A colour centre with 12 nuclei, in a field

An electron spin 1/2 has H = 100 Sᶻ + Σ A S·I (model values, MHz) with 1 × ¹⁵N (I = 1/2, A = 50), 3 × ¹³C (I = 1/2, A = 30), 3 × ¹³C (I = 1/2, A = 20), 3 × ¹³C (I = 1/2, A = 12) and 2 × ¹³C (I = 1/2, A = −24). Bound the lowest energy E at M = Sᶻ + Σ Iᶻ = −7/2, −1/2 and 3/2.

Bounds are rounded outwards (lower ones down, upper ones up), and the pieces' minima and the coefficients in Hψ/ψ are rounded down. Gains and percentages come from the printed bounds.

A star of bonds has no sign problem, so by Perron–Frobenius each group's total spin K is maximal in the lowest state, K = (1/2, 3/2, 3/2, 3/2, 1). Give each a piece A S·K + βSᶻ − μm, with m = Sᶻ + Kᶻ. These sum to H − μM if Σβ = 100 + 4μ, and then E ≥ μM + the sum of their minima. Their lower Breit–Rabi levels are −A/4 − μm − ½√(A²(K+½)² + 2Aβm + β²), or AK/2 ± β/2 − μm in the stretched states m = ±(K+½). With μ = 0, β = (51, 24, 16, 9, 0) gives E ≥ −48.211 − 44.970 − 29.980 − 17.774 − 12.000 = −152.935 at every M.

Barta's bound is E ≥ min Hψ/ψ for any ψ > 0, with the off-diagonal elements made negative. View a group as 2K qubits with n up, and take ψ = Π zⁿ. To the diagonal energy, flip-flops add −Σ|A|z(2K − n)/2 with the electron up, and −Σ|A|n/(2z) with it down.

M = −7/2. The basis state Sᶻ = −1/2, Kᶻ = (1/2, 1/2, −3/2, −3/2, −1) gives E ≤ −(100 + 50×1/2 + 30×1/2 − 20×3/2 − 12×3/2 + 24×1)/2 = −58. With μ = −9 the minima are:
  A = 50, β = 6.8, at m = 0: −12.5 − ½√(50² + 6.8²) ≥ −37.731
  A = 30, β = 36.8, at m = −1: −7.5 − 9 − ½√(60² − 2208 + 36.8²) ≥ −42.703
  A = 20, β = 24.8, at m = −1: −5 − 9 − ½√(40² − 992 + 24.8²) ≥ −31.486
  A = 12, β = 14.9, at m = −1: −3 − 9 − ½√(24² − 357.6 + 14.9²) ≥ −22.493
  A = −24, β = −19.3, at m = −1/2: 6 − 4.5 − ½√(36² − 463.2 + 19.3²) ≥ −15.859
So E ≥ −37.731 − 42.703 − 31.486 − 22.493 − 15.859 + 31.5 = −118.772. With z = (1.3, 0.9, 0.46, 0.23, 1), Hψ/ψ is at least:
  electron up, Σn = 2: −111.94 + 57.5n₁ + 28.5n₂ + 14.6n₃ + 7.38n₄, least at (0, 0, 0, 0, 2): −111.94
  electron down, Σn = 3: −3 − 44.231n₁ − 31.667n₂ − 31.74n₃ − 32.087n₄, least at (1, 0, 0, 2, 0): −111.405
So E ≥ −111.94 by Barta. Diagonalizing 43 states certifies [−82.859, −82.858], with ⟨Kᶻ⟩ ≈ (0.13, −0.23, −0.93, −1.33, −0.88).

M = −1/2. The basis state Sᶻ = −1/2, Kᶻ = (1/2, 3/2, 1/2, −3/2, −1) gives E ≤ −(100 + 50×1/2 + 30×3/2 + 20×1/2 − 12×3/2 + 24×1)/2 = −93. With μ = −5 the minima are:
  A = 50, β = 26, at m = 0: −12.5 − ½√(50² + 26²) ≥ −40.679
  A = 30, β = 23, at m = 0: −7.5 − ½√(60² + 23²) ≥ −39.629
  A = 20, β = 20, at m = 0: −5 − ½√(40² + 20²) ≥ −27.361
  A = 12, β = 23, at m = −1: −3 − 5 − ½√(24² − 552 + 23²) ≥ −19.758
  A = −24, β = −12, at m = −3/2 (stretched): −12 + 6 − 7.5 ≥ −13.500
So E ≥ −40.679 − 39.629 − 27.361 − 19.758 − 13.500 + 2.5 = −138.427. With z = (1.6, 1.6, 1.3, 1, 1), Hψ/ψ is at least:
  electron up, Σn = 5: −190 + 65n₁ + 39n₂ + 23n₃ + 12n₄, least at (0, 0, 0, 3, 2): −154
  electron down, Σn = 6: −3 − 40.625n₁ − 24.375n₂ − 17.693n₃ − 12n₄, least at (1, 3, 2, 0, 0): −152.136
So E ≥ −154 by Barta. Diagonalizing 130 states certifies [−107.797, −107.796], with ⟨Kᶻ⟩ ≈ (0.36, 0.92, 0.42, −0.91, −0.91).

M = 3/2. The basis state Sᶻ = −1/2, Kᶻ = (1/2, 3/2, 3/2, −1/2, −1) gives E ≤ −(100 + 50×1/2 + 30×3/2 + 20×3/2 − 12×1/2 + 24×1)/2 = −109. With μ = −4 the minima are:
  A = 50, β = 39, at m = 0: −12.5 − ½√(50² + 39²) ≥ −44.206
  A = 30, β = 18, at m = 1: −7.5 + 4 − ½√(60² + 1080 + 18²) ≥ −38.870
  A = 20, β = 19, at m = 0: −5 − ½√(40² + 19²) ≥ −27.142
  A = 12, β = 18, at m = 0: −3 − ½√(24² + 18²) ≥ −18.000
  A = −24, β = −10, at m = −3/2 (stretched): −12 + 5 − 6 ≥ −13.000
So E ≥ −44.206 − 38.870 − 27.142 − 18.000 − 13.000 − 6 = −147.218. With z = (1.9, 2, 3.4, 6.4, 1), Hψ/ψ is at least:
  electron up, Σn = 7: −375.7 + 72.5n₁ + 45n₂ + 44n₃ + 44.4n₄, least at (0, 0, 3, 2, 2): −154.9
  electron down, Σn = 8: −3 − 38.158n₁ − 22.5n₂ − 12.942n₃ − 6.938n₄, least at (1, 3, 3, 1, 0): −154.422
So E ≥ −154.9 by Barta. Diagonalizing 109 states certifies [−119.45, −119.44], with ⟨Kᶻ⟩ ≈ (0.44, 1.29, 1.17, −0.02, −0.94).

Each bound's distance from the upper end of E's enclosure, relative to that end's gain below the basis state. The last two bounds optimize a log ψ that is quadratic in the n's:
M | gain | pieces | Barta | quadratic, lower | quadratic, upper
−7/2 | 24.858 | 144% | 117% | −83.62 (3.1%) | −82.847 (0.044%)
−1/2 | 14.796 | 207% | 312% | −109.65 (13%) | −107.712 (0.57%)
3/2 | 10.44 | 266% | 340% | −121.63 (21%) | −119.34 (0.96%)